# Superexchange as a rigorous lower bound: the π electrons of the radical C=C[CH]Cl

The radical C₃H₄Cl (SMILES C=C[CH]Cl, with its heavy atoms numbered from the left). Bond lengths in Å: C1–C2 1.36; C2–C3 1.38. We keep 5 electrons in 4 atom-centred combinations of ROHF/6-31G orbitals of the doublet, and freeze the other 34. They are 1 = p(C1), 2 = p(C2), 3 = p(C3), 4 = p(Cl). Only the Coulomb integrals (pp|qq) are kept, and the mean field of the others is included in h.

H = Σ h_pq E_pq + ½ Σ (pq|rs) (E_pq E_rs − δ_qr E_ps), where E_pq = a†_p↑ a_q↑ + a†_p↓ a_q↓. It is defined by these rounded integrals, in units of 10 millihartree, with h_pq = h_qp and (pq|rs) = (qp|rs) = (rs|pq). Any others are zero.
h11 = −117, h22 = −141, h33 = −152, h44 = −157, h12 = −14, h13 = 2, h23 = −14, h24 = 1, h34 = −9
(11|11) = 59, (11|22) = 32, (11|33) = 20, (11|44) = 13, (22|22) = 63, (22|33) = 32, (22|44) = 18, (33|33) = 60, (33|44) = 27, (44|44) = 53

Proved bounds are rounded outwards, and the gaps between them come from the printed numbers. Means, estimates and other approximate numbers below are rounded one at a time, so a list of them can miss its exact total in the last digit, and one that shows as zero may just be small. The bounds and gains that are used to compare choices come from unrounded coefficients, so a proof with rounded ones can differ from them. Choices that are combined are tuned again together, so their gains do not simply add.

The aim is to bound the lowest energy E of 5 electrons from below, starting from the limit of weak hopping. Write n_p = E_pp, T_pq = E_pq + E_qp and S_p for the spin in orbital p, with numbers in place of subscripts, as in T12.

## Charges, spins and hops

H = D − 14 T12 + 2 T13 − 14 T23 + T24 − 9 T34,
where D depends only on the occupations. It is Σ h_pp n_p, plus (pp|pp) for each doubly occupied orbital, plus (pp|qq) n_p n_q for each p < q.

Writing the occupations of orbitals 1 to 4 in a row, D is lowest for 1112, where it is −471. If the hops t T_pq between two singly occupied orbitals lead to occupations that are higher by Δ and Δ′, second-order perturbation theory lowers their singlet by J ≈ 2t²/Δ + 2t²/Δ′. That is Anderson's superexchange, which is an estimate and not a bound.

| hop | t | rise in D | estimated J |
| --- | --- | --- | --- |
| T12 | −14 | 29 (to 2012), 29 (to 0212) | 27.03 |
| T13 | 2 | 46 (to 2102), 33 (to 0122) | 0.42 |
| T23 | −14 | 36 (to 1202), 23 (to 1022) | 27.93 |
| T24 | 1 | 50 (to 1211) | none |
| T34 | −9 | 33 (to 1121) | none |

## A trial state

H is small enough to diagonalize numerically, so we use the ground state to choose the total spin and up to six ways to pair the spins. Start from a spin state Φ with the occupations 1112, creating the electrons in the order of their orbitals. A bracket [pq] means that the spins of p and q are ↑↓ − ↓↑, and any other lone spin is up. Then mix in the hops, with amplitudes that are tuned between 0 and twice the estimate −t/Δ, and rounded:
Φ = −[23] + [12]
X = 0.42 E12 + 0.42 E21 − 0.09 E13 − 0.12 E31 + 0.39 E23 + 0.51 E32 − 0.04 E24 + 0.29 E34
ψ = (1 + X + X²/2) Φ
Summing exactly over its determinants gives, for the main couplings and hops,
⟨S1·S2⟩ ≈ −0.32, ⟨S2·S3⟩ ≈ −0.32
⟨T12⟩ ≈ 1.20, ⟨T23⟩ ≈ 1.24, ⟨T34⟩ ≈ 0.40
The hops contribute −38.169 to its energy and the rest of H −459.526, both rounded up, so E ≤ −497.69.

## Completing the square on each hop

When orbitals p and q hold two electrons, T_pq connects only their singlet |s⟩ to |20⟩ and |02⟩, each with the amplitude √2. For any α, α′ > 0 take the vectors x = α|20⟩ + √2 t|s⟩ and y = α′|02⟩ + √2 t|s⟩. The nonnegative operator xx†/α + yy†/α′ is then that part of t T_pq, plus α|20⟩⟨20| + α′|02⟩⟨02| + J|s⟩⟨s|. When they hold one or three electrons, T_pq has the eigenvalues ±1, so t T_pq + |t| ≥ 0. Altogether,
t T_pq ≥ −F(n_p, n_q) − J |s⟩⟨s|, with J = 2t²/α + 2t²/α′,
where F(2, 0) = α, F(0, 2) = α′, F = |t| when n_p + n_q is odd, and F = 0 otherwise. On singly occupied orbitals |s⟩⟨s| = ¼ − S_p·S_q.

A larger α gives a smaller J, but it is taken from the energy of the ionic occupations, which mustn't sink below the rest. So α can be about Δ, less |t| for each other hop that the transfer leaves with an odd number of electrons, plus the spin energy that the transfer destroys. Occupations with two transfers limit the sum of two α, and at a fixed sum, Σ t²/α is least with each α in proportion to |t|. These values were tuned numerically, and each J is rounded up. To allow for rounding, the tuning for a proof keeps 1.5 millihartree to spare on all the occupations but those of Φ.

| hop | Σ of the sizes of the other hops at its ends | α | α′ | J |
| --- | --- | --- | --- | --- |
| T12 | 17 | 34 | 42 | 20.87 |
| T13 | 37 | 48 | 30 | 0.44 |
| T23 | 26 | 50 | 33 | 19.72 |
| T24 | 37 | 1.4 | 1.4 | 2.86 |
| T34 | 17 | 124 | 3.6 | 46.31 |

A hop that has an odd number of electrons in 1112 itself would lose a whole |t| there. But its two values of F need only have a product of at least t², so move most of the cost to the other side:
T24: F(2, 1) = 10 and F(1, 2) = 0.1
T34: F(2, 1) = 19 and F(1, 2) = 4.27

Now H is at least D − Σ F plus spin terms. These are −J/4 for each hop whose orbitals are both singly occupied, and the Heisenberg model
20.87 S1·S2 + 0.44 S1·S3 + 19.72 S2·S3 + 2.86 S2·S4 + 46.31 S3·S4

## Bounding the spins

In 1112 only orbitals 1, 2 and 3 have spins, so concentrate on the couplings among those, and bound each of the others by itself. Each S_p·S_q lies between −¾ and ¼, which gives about −30.77. But a spin can't satisfy all its couplings at once, so split the model into clusters and bound each whole. Three spins with the couplings a, b and c have their lowest doublet at −(a + b + c)/4 − ½ √(a² + b² + c² − ab − bc − ca), because adding (a + b + c)/4 leaves an operator whose square is constant on doublets.

- 20.87 S1·S2 + 0.44 S1·S3 + 19.72 S2·S3 has a, b, c = 20.87, 0.44, 19.72, so the lowest doublet is near −20.20 and the state with all spins up near 10.26. It is at least −20.2.

With −J/4 for each hop between lone spins, summed and rounded down, the spin terms in 1112 are at least −20.2 − 10.26 = −30.46.

## Checking the occupations

An empty or doubly occupied orbital has no spin, so it drops out of its clusters, and what is left of each is bounded in the same way, rounding down. What remains is a classical problem: to find the lowest total among the 16 ways to occupy the orbitals. The closest contenders are these.

| occupations | D − D(1112) | Σ F | spin terms, at least | total |
| --- | --- | --- | --- | --- |
| 1112 | 0 | 4.37 | −30.46 | −34.83 |
| 0212 | 29 | 62.27 | 0 | −33.27 |
| 1202 | 36 | 69.6 | 0 | −33.6 |
| 2102 | 46 | 79.7 | 0 | −33.7 |
| 1211 | 50 | 38 | −46.76 | −34.76 |
| 2111 | 53 | 16 | −68.91 | −31.91 |
| 2021 | 55 | 87 | 0 | −32 |
| 0221 | 69 | 101 | 0 | −32 |
| 2120 | 119 | 153 | 0 | −34 |

The other 7 have totals of at least −27.4. Hence E ≥ −471 − 34.83 = −505.83.

The lower bound is at most 8.14 below the upper bound. Evaluating each nonnegative part in ψ shows where that slack lies.

| part | slack |
| --- | --- |
| the squares for T12 | 1.70 |
| the squares for T23 | 1.31 |
| the squares for T34 | 1.05 |
| the squares for the weaker hops | 2.06 |
| the bounds on the spin terms | 0.20 |
| occupations whose total isn't the lowest | 1.82 |

## Letting α depend on the other orbitals

A transfer can cost much less once other electrons have moved, and a single α has to respect the cheapest case. The least rise in D for each of the main hops between lone spins, first from 1112 and then from any occupations with one electron at each of its ends, is: T12, 29 and 22; T13, 33 and 19; T23, 23 and 2.

The other orbitals' occupations commute with T_pq, so its squares may depend on them. When they differ from those in 1112, use other values β and β′ in place of α and α′. The singlet then costs 2t²/β + 2t²/β′, and any excess over J, rounded up, becomes F(1, 1).

With everything optimized again and nothing rounded, the bound would be about −505.09 without any β. From there, using β for one hop would gain (computed, not proved): T12, 2.33; T13, 0.00; T23, 2.63. Doing it for all of these would gain 2.64. A hop can help with others though not alone, so start from all of them, and leave out each in turn, smallest gain first, if nine tenths of that total remains. Do it for T23.

| hop | α | α′ | J | β, β′ and F(1, 1) |
| --- | --- | --- | --- | --- |
| T12 | 40 | 41 | 19.37 | none |
| T13 | 14 | 20 | 0.98 | none |
| T23 | 47 | 37 | 18.94 | 105, 18, 6.58 |
| T24 | 37 | 0.87 | 2.36 | none |
| T34 | 100 | 4.1 | 41.14 | none |

T24: F(2, 1) = 11 and F(1, 2) = 0.1
T34: F(2, 1) = 26 and F(1, 2) = 3.12

The clusters become
- 19.37 S1·S2 + 0.98 S1·S3 + 18.94 S2·S3 has a, b, c = 19.37, 0.98, 18.94, so the lowest doublet is near −18.91 and the state with all spins up near 9.82. It is at least −18.92.

With −J/4 for each hop between lone spins, summed and rounded down, the spin terms in 1112 are at least −18.92 − 9.83 = −28.75.

| occupations | D − D(1112) | Σ F | spin terms, at least | total |
| --- | --- | --- | --- | --- |
| 1112 | 0 | 3.22 | −28.75 | −31.97 |
| 1022 | 23 | 53.87 | 0 | −30.87 |
| 2012 | 29 | 59.99 | 0 | −30.99 |
| 0212 | 29 | 60.12 | 0 | −31.12 |
| 1121 | 33 | 42 | −21.74 | −30.74 |
| 1202 | 36 | 67.1 | 0 | −31.1 |
| 1211 | 50 | 39 | −42.13 | −31.13 |
| 2111 | 53 | 22.58 | −62.45 | −32.03 |
| 2021 | 55 | 85 | 0 | −30 |
| 1220 | 123 | 153 | 0 | −30 |

The other 6 have totals of at least −29. Hence E ≥ −471 − 32.03 = −503.03.

The lower bound is at most 5.34 below the upper bound. Evaluating each nonnegative part in ψ shows where that slack lies.

| part | slack |
| --- | --- |
| the squares for T12 | 1.29 |
| the squares for T23 | 1.02 |
| the squares for T34 | 0.41 |
| the squares for the weaker hops | 1.39 |
| the bounds on the spin terms | 0.18 |
| occupations whose total isn't the lowest | 1.04 |
| rounding of the total and of the rows above | 0.01 |

## Result

So −503.03 ≤ E ≤ −497.69 is proved for this Hamiltonian. The window is 5.34 wide (about 53 millihartree). Diagonalizing in floating point gives E ≈ −498.03, which isn't part of the proof.

# The same method for the π electrons of the radical C=C[CH]Cl with its C2–C3 bond stretched to 1.60 Å

The radical C₃H₄Cl (SMILES C=C[CH]Cl, with its heavy atoms numbered from the left), with its C2–C3 bond stretched from 1.38 to 1.60 Å. Bond lengths in Å: C1–C2 1.37. We keep 5 electrons in 4 atom-centred combinations of ROHF/6-31G orbitals of the doublet, and freeze the other 34. They are 1 = p(C1), 2 = p(C2), 3 = p(C3), 4 = p(Cl). Only the Coulomb integrals (pp|qq) are kept, and the mean field of the others is included in h.

H = Σ h_pq E_pq + ½ Σ (pq|rs) (E_pq E_rs − δ_qr E_ps), where E_pq = a†_p↑ a_q↑ + a†_p↓ a_q↓. It is defined by these rounded integrals, in units of 10 millihartree, with h_pq = h_qp and (pq|rs) = (qp|rs) = (rs|pq). Any others are zero.
h11 = −115, h22 = −136, h33 = −147, h44 = −156, h12 = −14, h13 = 1, h23 = −10, h24 = 1, h34 = −9
(11|11) = 60, (11|22) = 32, (11|33) = 19, (11|44) = 12, (22|22) = 62, (22|33) = 29, (22|44) = 17, (33|33) = 60, (33|44) = 27, (44|44) = 53

The aim is to bound the lowest energy E of 5 electrons from below, starting from the limit of weak hopping.

## Charges, spins and hops

H = D − 14 T12 + T13 − 10 T23 + T24 − 9 T34,
where D depends only on the occupations. It is Σ h_pp n_p, plus (pp|pp) for each doubly occupied orbital, plus (pp|qq) n_p n_q for each p < q.

Writing the occupations of orbitals 1 to 4 in a row, D is lowest for 1112, where it is −465.

| hop | t | rise in D | estimated J |
| --- | --- | --- | --- |
| T12 | −14 | 29 (to 2012), 29 (to 0212) | 27.03 |
| T13 | 1 | 46 (to 2102), 36 (to 0122) | 0.10 |
| T23 | −10 | 37 (to 1202), 27 (to 1022) | 12.81 |
| T24 | 1 | 51 (to 1211) | none |
| T34 | −9 | 35 (to 1121) | none |

## A trial state

H is small enough to diagonalize numerically, so we use the ground state to choose the total spin and up to six ways to pair the spins. Start from a spin state Φ with the occupations 1112, creating the electrons in the order of their orbitals. A bracket [pq] means that the spins of p and q are ↑↓ − ↓↑, and any other lone spin is up. Then mix in the hops, with amplitudes that are tuned between 0 and twice the estimate −t/Δ, and rounded:
Φ = 10[12] − 3[13]
X = 0.4 E12 + 0.4 E21 − 0.04 E13 − 0.01 E31 + 0.28 E23 + 0.32 E32 − 0.03 E24 + 0.28 E34
ψ = (1 + X + X²/2) Φ
Summing exactly over its determinants gives, for the main couplings and hops,
⟨S1·S2⟩ ≈ −0.46, ⟨S2·S3⟩ ≈ −0.19
⟨T12⟩ ≈ 1.55, ⟨T23⟩ ≈ 0.75, ⟨T34⟩ ≈ 0.42
The hops contribute −33.14 to its energy and the rest of H −454.15, both rounded up, so E ≤ −487.29.

## Completing the square on each hop

These values were tuned numerically, and each J is rounded up.

| hop | Σ of the sizes of the other hops at its ends | α | α′ | J |
| --- | --- | --- | --- | --- |
| T12 | 12 | 40 | 42 | 19.14 |
| T13 | 33 | 45 | 20 | 0.15 |
| T23 | 25 | 45 | 23 | 13.15 |
| T24 | 33 | 1.4 | 1.4 | 2.86 |
| T34 | 12 | 125 | 4 | 41.8 |

A hop that has an odd number of electrons in 1112 itself would lose a whole |t| there. But its two values of F need only have a product of at least t², so move most of the cost to the other side:
T24: F(2, 1) = 13 and F(1, 2) = 0.08
T34: F(2, 1) = 21 and F(1, 2) = 3.86

Now H is at least D − Σ F plus spin terms. These are −J/4 for each hop whose orbitals are both singly occupied, and the Heisenberg model
19.14 S1·S2 + 0.15 S1·S3 + 13.15 S2·S3 + 2.86 S2·S4 + 41.8 S3·S4

## Bounding the spins

In 1112 only orbitals 1, 2 and 3 have spins, so concentrate on the couplings among those, and bound each of the others by itself. Each S_p·S_q lies between −¾ and ¼, which gives about −24.33. But a spin can't satisfy all its couplings at once, so split the model into clusters and bound each whole.

- 19.14 S1·S2 + 0.15 S1·S3 + 13.15 S2·S3 has a, b, c = 19.14, 0.15, 13.15, so the lowest doublet is near −16.52 and the state with all spins up near 8.11. It is at least −16.52.

With −J/4 for each hop between lone spins, summed and rounded down, the spin terms in 1112 are at least −16.52 − 8.11 = −24.63.

## Checking the occupations

What remains is a classical problem: to find the lowest total among the 16 ways to occupy the orbitals. The closest contenders are these.

| occupations | D − D(1112) | Σ F | spin terms, at least | total |
| --- | --- | --- | --- | --- |
| 1112 | 0 | 3.94 | −24.63 | −28.57 |
| 2012 | 29 | 56.26 | 0 | −27.26 |
| 0212 | 29 | 56.86 | 0 | −27.86 |
| 1202 | 37 | 64 | 0 | −27 |
| 2102 | 46 | 73.08 | 0 | −27.08 |
| 1211 | 51 | 37 | −41.96 | −27.96 |
| 2021 | 59 | 85 | 0 | −26 |
| 0221 | 69 | 96 | 0 | −27 |
| 2120 | 123 | 150 | 0 | −27 |

The other 7 have totals of at least −19.01. Hence E ≥ −465 − 28.57 = −493.57.

The lower bound is at most 6.28 below the upper bound.

| part | slack |
| --- | --- |
| the squares for T12 | 0.64 |
| the squares for T23 | 2.10 |
| the squares for T34 | 0.81 |
| the squares for the weaker hops | 1.24 |
| the bounds on the spin terms | 0.15 |
| occupations whose total isn't the lowest | 1.33 |
| rounding of the total and of the rows above | 0.01 |

## Letting α depend on the other orbitals

The least rise in D for each of the main hops between lone spins, first from 1112 and then from any occupations with one electron at each of its ends, is: T12, 29 and 24; T13, 36 and 18; T23, 27 and 4.

The other orbitals' occupations commute with T_pq, so its squares may depend on them. When they differ from those in 1112, use other values β and β′ in place of α and α′.

With everything optimized again and nothing rounded, the bound would be about −493.02 without any β. From there, using β for one hop would gain (computed, not proved): T12, 1.61; T13, 0.00; T23, 2.08. Doing it for all of these would gain 2.09. A hop can help with others though not alone, so start from all of them, and leave out each in turn, smallest gain first, if nine tenths of that total remains. Do it for T23.

| hop | α | α′ | J | β, β′ and F(1, 1) |
| --- | --- | --- | --- | --- |
| T12 | 40 | 41 | 19.37 | none |
| T13 | 43 | 13 | 0.21 | none |
| T23 | 43 | 36 | 10.21 | 20, 15, 13.13 |
| T24 | 48 | 0.94 | 2.17 | none |
| T34 | 86 | 4.2 | 40.46 | none |

T24: F(2, 1) = 12 and F(1, 2) = 0.09
T34: F(2, 1) = 28 and F(1, 2) = 2.9

The clusters become
- 19.37 S1·S2 + 0.21 S1·S3 + 10.21 S2·S3 has a, b, c = 19.37, 0.21, 10.21, so the lowest doublet is near −15.75 and the state with all spins up near 7.45. It is at least −15.75.

With −J/4 for each hop between lone spins, summed and rounded down, the spin terms in 1112 are at least −15.75 − 7.45 = −23.2.

| occupations | D − D(1112) | Σ F | spin terms, at least | total |
| --- | --- | --- | --- | --- |
| 1112 | 0 | 2.99 | −23.2 | −26.19 |
| 2012 | 29 | 54.84 | 0 | −25.84 |
| 0212 | 29 | 54.9 | 0 | −25.9 |
| 1121 | 35 | 39 | −21.55 | −25.55 |
| 1202 | 37 | 62.2 | 0 | −25.2 |
| 2102 | 46 | 71.29 | 0 | −25.29 |
| 1211 | 51 | 36 | −40.68 | −25.68 |
| 2111 | 55 | 28.13 | −52.85 | −25.98 |
| 2021 | 59 | 84 | 0 | −25 |
| 0221 | 69 | 94 | 0 | −25 |

The other 6 have totals of at least −25. Hence E ≥ −465 − 26.19 = −491.19.

The lower bound is at most 3.90 below the upper bound.

| part | slack |
| --- | --- |
| the squares for T12 | 0.67 |
| the squares for T23 | 1.41 |
| the squares for T34 | 0.29 |
| the squares for the weaker hops | 1.04 |
| the bounds on the spin terms | 0.10 |
| occupations whose total isn't the lowest | 0.38 |
| rounding of the total and of the rows above | 0.01 |

## Result

So −491.19 ≤ E ≤ −487.29 is proved for this Hamiltonian. The window is 3.90 wide (about 39 millihartree). Diagonalizing in floating point gives E ≈ −487.53, which isn't part of the proof.

# The same method for the π electrons of the radical C=C[CH]Cl with its C2–C3 bond stretched to 1.85 Å

The radical C₃H₄Cl (SMILES C=C[CH]Cl, with its heavy atoms numbered from the left), with its C2–C3 bond stretched from 1.38 to 1.85 Å. Bond lengths in Å: C1–C2 1.36. We keep 5 electrons in 4 atom-centred combinations of ROHF/6-31G orbitals of the doublet, and freeze the other 34. They are 1 = p(C1), 2 = p(C2), 3 = p(C3), 4 = p(Cl). Only the Coulomb integrals (pp|qq) are kept, and the mean field of the others is included in h.

H = Σ h_pq E_pq + ½ Σ (pq|rs) (E_pq E_rs − δ_qr E_ps), where E_pq = a†_p↑ a_q↑ + a†_p↓ a_q↓. It is defined by these rounded integrals, in units of 10 millihartree, with h_pq = h_qp and (pq|rs) = (qp|rs) = (rs|pq). Any others are zero.
h11 = −113, h22 = −131, h33 = −143, h44 = −154, h12 = −14, h13 = 1, h23 = −7, h34 = −9
(11|11) = 60, (11|22) = 32, (11|33) = 18, (11|44) = 12, (22|22) = 61, (22|33) = 26, (22|44) = 16, (33|33) = 59, (33|44) = 27, (44|44) = 53

The aim is to bound the lowest energy E of 5 electrons from below, starting from the limit of weak hopping.

## Charges, spins and hops

H = D − 14 T12 + T13 − 7 T23 − 9 T34,
where D depends only on the occupations. It is Σ h_pp n_p, plus (pp|pp) for each doubly occupied orbital, plus (pp|qq) n_p n_q for each p < q.

Writing the occupations of orbitals 1 to 4 in a row, D is lowest for 1112, where it is −456.

| hop | t | rise in D | estimated J |
| --- | --- | --- | --- |
| T12 | −14 | 30 (to 2012), 27 (to 0212) | 27.59 |
| T13 | 1 | 48 (to 2102), 35 (to 0122) | 0.10 |
| T23 | −7 | 39 (to 1202), 29 (to 1022) | 5.89 |
| T34 | −9 | 33 (to 1121) | none |

## A trial state

H is small enough to diagonalize numerically, so we use the ground state to choose the total spin and up to six ways to pair the spins. Start from a spin state Φ with the occupations 1112, creating the electrons in the order of their orbitals. A bracket [pq] means that the spins of p and q are ↑↓ − ↓↑, and any other lone spin is up. Then mix in the hops, with amplitudes that are tuned between 0 and twice the estimate −t/Δ, and rounded:
Φ = 10[12] − [13]
X = 0.38 E12 + 0.4 E21 − 0.04 E13 + 0.19 E23 + 0.21 E32 + 0.3 E34
ψ = (1 + X + X²/2) Φ
Summing exactly over its determinants gives, for the main couplings and hops,
⟨S1·S2⟩ ≈ −0.53, ⟨S2·S3⟩ ≈ −0.06
⟨T12⟩ ≈ 1.72, ⟨T23⟩ ≈ 0.38, ⟨T34⟩ ≈ 0.46
The hops contribute −30.863 to its energy and the rest of H −445.807, both rounded up, so E ≤ −476.67.

## Completing the square on each hop

These values were tuned numerically, and each J is rounded up.

| hop | Σ of the sizes of the other hops at its ends | α | α′ | J |
| --- | --- | --- | --- | --- |
| T12 | 8 | 43 | 40 | 18.92 |
| T13 | 30 | 48 | 24 | 0.13 |
| T23 | 24 | 45 | 16 | 8.31 |
| T34 | 8 | 85 | 3.1 | 54.17 |

A hop that has an odd number of electrons in 1112 itself would lose a whole |t| there. But its two values of F need only have a product of at least t², so move most of the cost to the other side:
T34: F(2, 1) = 24 and F(1, 2) = 3.38

Now H is at least D − Σ F plus spin terms. These are −J/4 for each hop whose orbitals are both singly occupied, and the Heisenberg model
18.92 S1·S2 + 0.13 S1·S3 + 8.31 S2·S3 + 54.17 S3·S4

## Bounding the spins

In 1112 only orbitals 1, 2 and 3 have spins, so concentrate on the couplings among those, and bound each of the others by itself. Each S_p·S_q lies between −¾ and ¼, which gives about −20.52. But a spin can't satisfy all its couplings at once, so split the model into clusters and bound each whole.

- 18.92 S1·S2 + 0.13 S1·S3 + 8.31 S2·S3 has a, b, c = 18.92, 0.13, 8.31, so the lowest doublet is near −15.00 and the state with all spins up near 6.84. It is at least −15.

With −J/4 for each hop between lone spins, summed and rounded down, the spin terms in 1112 are at least −15 − 6.84 = −21.84.

## Checking the occupations

What remains is a classical problem: to find the lowest total among the 16 ways to occupy the orbitals. The closest contenders are these.

| occupations | D − D(1112) | Σ F | spin terms, at least | total |
| --- | --- | --- | --- | --- |
| 1112 | 0 | 3.38 | −21.84 | −25.22 |
| 0212 | 27 | 51.38 | 0 | −24.38 |
| 2012 | 30 | 54.38 | 0 | −24.38 |
| 1202 | 39 | 63.1 | 0 | −24.1 |
| 2102 | 48 | 72.1 | 0 | −24.1 |
| 1211 | 50 | 21 | −54.31 | −25.31 |
| 2111 | 55 | 15 | −62.49 | −22.49 |
| 2021 | 59 | 83 | 0 | −24 |
| 0221 | 64 | 88 | 0 | −24 |

The other 7 have totals of at least −17.92. Hence E ≥ −456 − 25.31 = −481.31.

The lower bound is at most 4.64 below the upper bound.

| part | slack |
| --- | --- |
| the squares for T12 | 0.31 |
| the squares for T13 | 0.83 |
| the squares for T23 | 2.01 |
| the squares for T34 | 0.41 |
| the bounds on the spin terms | 0.19 |
| occupations whose total isn't the lowest | 0.90 |
| rounding of the total and of the rows above | −0.01 |

## Letting α depend on the other orbitals

The least rise in D for each of the main hops between lone spins, first from 1112 and then from any occupations with one electron at each of its ends, is: T12, 27 and 26; T13, 35 and 14; T23, 29 and 4.

The other orbitals' occupations commute with T_pq, so its squares may depend on them. When they differ from those in 1112, use other values β and β′ in place of α and α′.

With everything optimized again and nothing rounded, the bound would be about −480.90 without any β. From there, using β for one hop would gain (computed, not proved): T12, 1.10; T13, 0.00; T23, 1.53. Doing it for all of these would gain 1.54. A hop can help with others though not alone, so start from all of them, and leave out each in turn, smallest gain first, if nine tenths of that total remains. Doing it for T23, and going through the proof again with rounded values, gives a bound of −480.59 (computed). That is a gain of only 0.72, less than half of the 1.54 above, so keep the first proof, which is simpler.

## Result

So −481.31 ≤ E ≤ −476.67 is proved for this Hamiltonian. The window is 4.64 wide (about 46 millihartree). Diagonalizing in floating point gives E ≈ −476.83, which isn't part of the proof.